Quantum Max Cut on a polyhedron of 7 triangles and 3 pentagons

On 10 qubits, hᵢⱼ = (1 − SWAPᵢⱼ)/2 projects on a singlet. Bound the top eigenvalue λ of Σ hᵢⱼ over the 18 edges 1–2, 1–5, 1–9, 2–3, 2–4, 2–5, 3–4, 3–8, 4–5, 4–6, 5–6, 6–7, 7–8, 7–9, 7–10, 8–9, 8–10, 9–10.

Bounds are rounded outwards (lower ones down, upper ones up). Percentages come from the printed bounds, and the share of λ that the matching achieves is rounded down.

Any state's score bounds λ from below. A maximum cut, {1,2,4,6,8,10} | {3,5,7,9}, misses 1–2, 2–4, 4–6, 7–9, 8–10, and scores 13/2 as a product state. Singlets on the matching 1–9, 2–5, 3–8, 4–6, 7–10 leave 1/4 on the other edges, and score 5 + 13/4 = 8.25.

From above, a star of d edges has Σh ≤ (d+1)/2, so the positive parts of 2⟨h⟩ − 1 form a fractional matching. Its dual, yᵢ + yⱼ ≥ 1 with y = 1/2 on every vertex, gives λ ≤ (18 + 5)/2 = 11.5.

Squares of Hermitian operators are nonnegative, and expand by h² = h and {hᵢⱼ, hᵢₖ} = (hᵢⱼ + hᵢₖ − hⱼₖ)/2. Images are under the 6 symmetries generated by (2 5)(3 6)(7 8) and (1 3)(4 5)(8 9).
  (9 − 4(h₁,₂ + h₁,₅) − 6h₁,₉)² = 81 − 36(h₁,₂ + h₁,₅) − 48h₁,₉ − 8h₂,₅ − 12(h₂,₉ + h₅,₉), weight 2, 3 images
  (9 − 5(h₁,₉ + h₉,₁₀) − 3(h₇,₉ + h₈,₉))² = 81 − 37.5(h₁,₉ + h₉,₁₀) − 25.5(h₇,₉ + h₈,₉) − 7.5(h₁,₇ + h₁,₈ + h₇,₁₀ + h₈,₁₀) − 12.5h₁,₁₀ − 4.5h₇,₈, weight 5, 3 images
  (2 − (h₇,₁₀ + h₈,₁₀ + h₉,₁₀))² = 4 − 2(h₇,₁₀ + h₈,₁₀ + h₉,₁₀) − 0.5(h₇,₈ + h₇,₉ + h₈,₉), weight 10
  (3 − 2(h₁,₂ + h₁,₅ + h₂,₅))² = 9 − 6(h₁,₂ + h₁,₅ + h₂,₅), weight 35, 3 images
  (3 − 2(h₂,₄ + h₂,₅ + h₄,₅))² = 9 − 6(h₂,₄ + h₂,₅ + h₄,₅), weight 9
The weighted sum is ≥ 0, with constant 3×2×81 + 3×5×81 + 10×4 + 3×35×9 + 9×9 = 2767. Dropping non-edges, each coefficient of −h should reach 282:
  1–2, 1–5, 2–3, 3–4, 4–6, 5–6: 2×36 + 35×6 = 282
  1–9, 3–8, 6–7: 2×48 + 5×37.5 = 283.5
  2–4, 2–5, 4–5: 2×8 + 35×6 + 9×6 = 280, short by 2 each
  7–8, 7–9, 8–9: 5×4.5 + 2×5×25.5 + 10×0.5 = 282.5
  7–10, 8–10, 9–10: 2×5×7.5 + 5×37.5 + 10×2 = 282.5
Since h ≤ 1, λ ≤ (2767 + 6)/282 < 9.8334.

Diagonalization certifies 8.98193 ≤ λ ≤ 8.98194. Measured from the lower end, the stars are 28% off and these squares 9.5%. At level k of a hierarchy, a semidefinite program finds the best sum of squares of degree-k polynomials in Paulis or swaps:
  Pauli level 1 (12 moments): λ ≤ 11.6231, 29% off
  swap level 1 (132 moments): λ ≤ 9.3295, 3.9% off
  Pauli level 2 (132 moments): λ ≤ 9.1356, 1.7% off
  swap level 1 plus products of two edges (550 moments, 0.8 s): λ ≤ 8.98194, <0.001% off

Uncertified ⟨h⟩ at swap level 1 (in brackets, one of several top eigenstates, symmetrized), for one edge of each symmetry class: 0.50 (0.46) on 1–2, 0.74 (0.74) on 1–9, 0.49 (0.49) on 2–4, 0.35 (0.35) on 7–8, 0.54 (0.50) on 7–10. The relaxation puts 12.056 on the 36 pairs within {1…9}, where a total spin ≥ 1/2 allows (9 − 1)(9 + 3)/8 = 12. That constraint alone gives 9.3261, closing 1% of the gap.

Total spin 5 scores 0. For each lower total spin S, the top eigenvalue, and its bound from swap level 1 with ⟨hS²⟩ = S(S+1)⟨h⟩ imposed:
  S = 4, irrep [9,1], dimension 10 − 1 = 9: x/2 ≈ 2.866, where x² − 8x + 13 = 0; bound 3.078
  S = 3, irrep [8,2], dimension 45 − 10 = 35: 5.431; bound 5.735
  S = 2, irrep [7,3], dimension 120 − 45 = 75: 7.346; bound 7.645
  S = 1, irrep [6,4], dimension 210 − 120 = 90: 8.596; bound 8.872
  S = 0, irrep [5,5], dimension 252 − 210 = 42: 8.982; bound 9.321
Only S = 0 has a bound reaching λ.

By the printed squares alone, the matching achieves 8.25/9.8334 ≥ 83.8% of λ.